Rydberg blockade on a 23-site patch of the kagome lattice, at detuning Δ = 4

23 atoms sit on a triangular grid of spacing 1 (dots are empty):
 .   1   .   .   .   .
   2   3   4   5   6
 7   .   8   .   9   .
  10  11  12  13  14
 .  15   .  16   .  17
  18  19  20  21  22
 .   .   .   .  23   .
A radius of 2.3 blockades 102 pairs. No such pair may be doubly excited. In units of half the Rabi frequency, H = −Σ σˣᵢ − Δk on the allowed configurations, where k counts excited atoms and Δ = 4. Bound the lowest energy E₀.

Bounds, including those on Hψ/ψ, ⟨k⟩ and the cliques' levels, are rounded outwards (lower ones down, upper ones up). Widths come from the printed bounds.

Keeping the blockade only inside the cliques {1,2,3,7,8}, {4,5,6,9}, {10,18}, {11,12,15,16,19,20}, {13,14,17,21,22}, {23} enlarges the space, which can only lower the energy. Each clique is then a superatom whose drive grows as √size, with lowest level −(4 + √(16 + 4×6))/2 > −5.163, −(4 + √(16 + 4×5))/2 = −5, −(4 + √(16 + 4×4))/2 > −4.829, −(4 + √(16 + 4×2))/2 > −4.45 and −(4 + √(16 + 4×1))/2 > −4.237, so E₀ ≥ −5.163 − 2×5 − 4.829 − 4.45 − 4.237 = −28.679.

Off-diagonal elements are ≤ 0, so E₀ ≥ min Hψ/ψ for any ψ > 0 (Barta). The N(k) configurations with k excitations leave at most F(k) atoms free to be excited. Take ψ = 1.07ᵏ. Then Hψ/ψ (last column) is lowest for an excited set that leaves the most free:
k | N | such a set | its free atoms | F | −k/1.07 − 4k − 1.07F ≥
0 | 1 | {} | {1…23} | 23 | −24.61
1 | 23 | {1} | {5,6,9…23} | 17 | −23.13
2 | 151 | {1,6} | {10,11,12,15…23} | 12 | −22.71
3 | 336 | {1,6,17} | {10,11,12,15,18,19,20} | 7 | −22.3
4 | 221 | {1,6,12,18} | {17,22,23} | 3 | −22.95
5 | 13 | {1,5,10,17,20} | {} | 0 | −24.68
So this ψ gives E₀ ≥ −24.68. From above, ψ = 12ᵏ weights the rows by N×144ᵏ, mostly k = 4 (10.5%) and k = 5 (89.3%). The unrounded weights give ⟨k⟩ ≥ 4.892, so E₀ ≤ −(4 + 2/12)⟨k⟩ ≤ −20.38.

Now let ψ be any function of k. Barta gives E₀ ≥ −23.48 if every ratio r(k) = ψ(k+1)/ψ(k) has F(k)r(k) ≤ 23.48 − 4k − k/r(k−1). Rounding each down:
  r(0) = 23.48/23 → 1.0208
  r(1) = (23.48 − 4 − 1/1.0208)/17 → 1.0882
  r(2) = (23.48 − 8 − 2/1.0882)/12 → 1.1368
  r(3) = (23.48 − 12 − 3/1.1368)/7 → 1.263
  r(4) = (23.48 − 16 − 4/1.263)/3 → 1.4376
and finally 23.48 − 20 − 5/1.4376 ≈ 0.0020 ≥ 0. This is a tridiagonal eigenproblem with squared off-diagonals (k+1)F(k) = 23, 34, 36, 28, 15. Rayleigh's upper bound replaces F(k) by its mean (k+1)N(k+1)/N(k), giving 23, 2²×151/23 ≈ 26.3, 3²×336/151 ≈ 20.0, 4²×221/336 ≈ 10.5, 5²×13/221 ≈ 1.47.

Or each excited atom brings its own factor:
atoms | neighbours | factor | true occupation ≈
1, 23 | 1: {2,3,4,7,8} | 1.39 | 0.29
6, 18 | 6: {4,5,9,13,14} | 1.39 | 0.95
2, 22 | 2: {1,3,4,7,8,10,11} | 1.35 | 0.29
7, 17 | 7: {1,2,3,8,10,11,15} | 1.36 | 0.29
5, 19 | 5: {3,4,6,8,9,12,13,14} | 1.36 | 0.0002
3, 21 | 3: {1,2,4,5,7,8,10,11,12} | 0.55 | 0.0004
9, 15 | 9: {4,5,6,8,12,13,14,16,17} | 0.5 | 0.0001
10, 14 | 10: {2,3,7,8,11,12,15,18,19} | 1.36 | 0.0003
4, 20 | 4: {1,2,3,5,6,8,9,11,12,13} | 1.36 | 0.0003
8, 16 | 8: {1…5,7,9…13,15,16} | 0.23 | 0.0003
11, 13 | 11: {2,3,4,7,8,10,12,13,15,16,18,19,20} | 0.32 | 0.0001
12 | 12: {3,4,5,8,9,10,11,13,14,15,16,19,20,21} | 1.35 | 0.94
Of the 745 configurations, none is worse than the first of these three:
  none excited, all free: −4×1.39 − 3×1.35 − 2×0.55 − 8×1.36 − 2×0.23 − 2×0.5 − 2×0.32 ≥ −23.690
  {1,9,11,21} excited, none free: −16 − 1/1.39 − 1/0.5 − 1/0.32 − 1/0.55 ≥ −23.663
  {2,6,12,18,22} excited, none free: −20 − 3/1.35 − 2/1.39 ≥ −23.662
So E₀ ≥ −23.690, against −24.68 with one factor.

Barta's and Rayleigh's bounds, each optimized separately, with parameters counted after symmetry and widths relative to the 2.0098 that driving provably gains below −20:
  ψ(k), from the two tridiagonal eigenvalues (5 parameters): [−23.4791, −20.5035], 148%
  a factor per excited atom (12 parameters): [−23.6637, −22.0089], 82%
  × a function of k (16 parameters, 0.1 s): [−22.9400, −22.0090], 46%
  × a factor per free atom (28 parameters, 0.4 s): [−22.0495, −22.0097], 2.0%
  × pair factors at distance 2 in the blockade graph (83 parameters, 2 s): [−22.0150, −22.0098], 0.26%
  eigenvector (all 745 configurations): [−22.0099, −22.0098]

Eigenvectors also give E₀ ≥ −20.8686 at Δ = 3.75 and −23.1614 at 4.25. By concavity in Δ, the ground state's ⟨k⟩ lies between 4(22.0098 − 20.8686) = 4.5648 and 4(23.1614 − 22.0098) = 4.6064. So a measurement finds one of the 13 maximum independent sets with probability ≥ ⟨k⟩ − 4 ≥ 0.5648 (numerically 0.65).